Bounds on the addition energy of an 11-site piece of the triangular lattice in the Hubbard model

The sites, with one orbital each, lie on a triangular grid:

 1   2   3
   4   5       6   7
     8   9  10  11

The 17 nearest-neighbour bonds are 1–2–3, 4–5, 6–7, 8–9–10–11, 1–4, 2–4, 2–5, 3–5, 4–8, 5–8, 5–9, 6–10, 6–11 and 7–11. The Hamiltonian is H = −t Σ hᵢⱼ + U Σ nᵢ↑nᵢ↓, where hᵢⱼ = Σσ (c†ᵢσ cⱼσ + h.c.) hops along a bond. Here t = 1 and U = 4, so energies are in units of t.

E(N) is the lowest energy of this finite lattice model with N electrons and any spin. We bound Δ = E(14) + E(12) − 2E(13).

Bounds are rounded outwards (lower ones down, upper ones up). Differences and percentages come from the printed numbers.

The one-electron levels are −3.4749, −2.6285, −1.3770, −0.6180, −0.2056, 0.7382, 1, 1.2524, 1.5867, 1.6180 and 2.1087, so 13 free electrons leave an open shell, with one in the orbital at 1. Site by site, the frontier orbital is (0, 0, 0, 0, 0, 0.71, 0, 0, 0, 0, −0.71) at 1.

energy | N = 12 | N = 13 | N = 14 | second difference
free electrons | −15.1316 | −14.1316 | −13.1316 | 0.0000
least interaction energy | 4 | 8 | 12 | 0
best determinant found (upper bounds) | −3.251 | −0.144 | 3.325 | 0.362
Lanczos vector (upper bounds) | −4.565 | −1.247 | 2.465 | 0.394

The Lanczos vectors have spins 0, 1/2 and 1. To prove Δ > 0, lower bounds on E(12) and E(14) must add up to more than 2×(−1.247) = −2.494. For each N we minimize ⟨H⟩ over moments for which ⟨A†B⟩ is a positive semidefinite matrix and ⟨A†(Σnᵢ − N)⟩ = 0, averaging over the symmetry (6↔11), and verify the dual solution in interval arithmetic. For N = 13 every multiplet has a member with total Sᶻ = ½, so that is fixed too. Rung 0 draws A and B from 1, cᵢσ, nᵢ, nᵢ↑nᵢ↓, cᵢ↑cᵢ↓ and the spins Sᵢ, and each later rung adds a family, all together with adjoints, spin-rotated images and i ↔ j.

rung | added | most moments | seconds | E(12) ≥ | E(13) ≥ | E(14) ≥ | Δ ≥ | Δ ≤
0 | – | 625 | 0.3 | −10.850 | −6.014 | −1.014 | −9.370 | 9.928
1 | nᵢ↓cᵢ↑ on the 11 sites | 899 | 0.5 | −6.501 | −3.017 | 0.815 | −3.192 | 3.934
2 | Sᶻᵢcⱼ↑ + S⁻ᵢcⱼ↓ on the 17 bonds | 2623 | 10 | −5.273 | −1.903 | 1.903 | −0.876 | 1.706

No rung decides the sign of Δ, which the trial states put at 0.394. The last brackets on the three energies are 0.708, 0.656 and 0.562 wide, which makes that on Δ 2.582 wide, or 655% of the trial states' |Δ|.

Rung 2 gives these bounds when it is told less about the sector.

rung 2 with | E(12) ≥ | E(13) ≥ | E(14) ≥ | Δ ≥ | Δ ≤
no condition on Sᶻ | −5.273 | −1.912 | 1.903 | −0.876 | 1.724
only ⟨Σnᵢ⟩ = N | −5.273 | −1.912 | 1.903 | −0.876 | 1.724

These are some of the last rung's uncertified moments, with the symmetry-averaged trial states' in brackets.

moment | N = 12 | N = 13 | N = 14
⟨n₁⟩ | 1.102 (1.093) | 1.186 (1.191) | 1.285 (1.283)
⟨n₂⟩ | 1.038 (1.018) | 1.115 (1.104) | 1.218 (1.142)
⟨n₃⟩ | 1.104 (1.080) | 1.190 (1.213) | 1.274 (1.265)
⟨n₄⟩ | 1.079 (1.093) | 1.166 (1.136) | 1.263 (1.263)
⟨n₅⟩ | 1.025 (0.973) | 1.134 (1.163) | 1.232 (1.264)
⟨n₆⟩ | 1.118 (1.133) | 1.193 (1.192) | 1.244 (1.234)
⟨n₇⟩ | 1.090 (1.051) | 1.206 (1.225) | 1.345 (1.377)
Σ⟨nᵢ↑nᵢ↓⟩ | 1.816 (1.996) | 2.531 (2.627) | 3.316 (3.417)

Around other electron numbers, rung 2 gives:

N | E(N) ≥ | E(N) ≤ | Δ ≥ | trial Δ | Δ ≤
9 | −11.666 | −11.203 | – | – | –
10 | −10.238 | −9.608 | −0.553 | 0.492 | 1.752
11 | −8.103 | −7.521 | −0.469 | 0.869 | 2.033
12 | −5.273 | −4.565 | −0.876 | 0.362 | 1.778
13 | −1.903 | −1.247 | −0.876 | 0.394 | 1.706
14 | 1.903 | 2.465 | −0.649 | 0.530 | 1.654
15 | 6.184 | 6.707 | −0.652 | 0.302 | 1.348
16 | 10.859 | 11.251 | −0.529 | 0.264 | 1.048
17 | 15.789 | 16.059 | – | – | –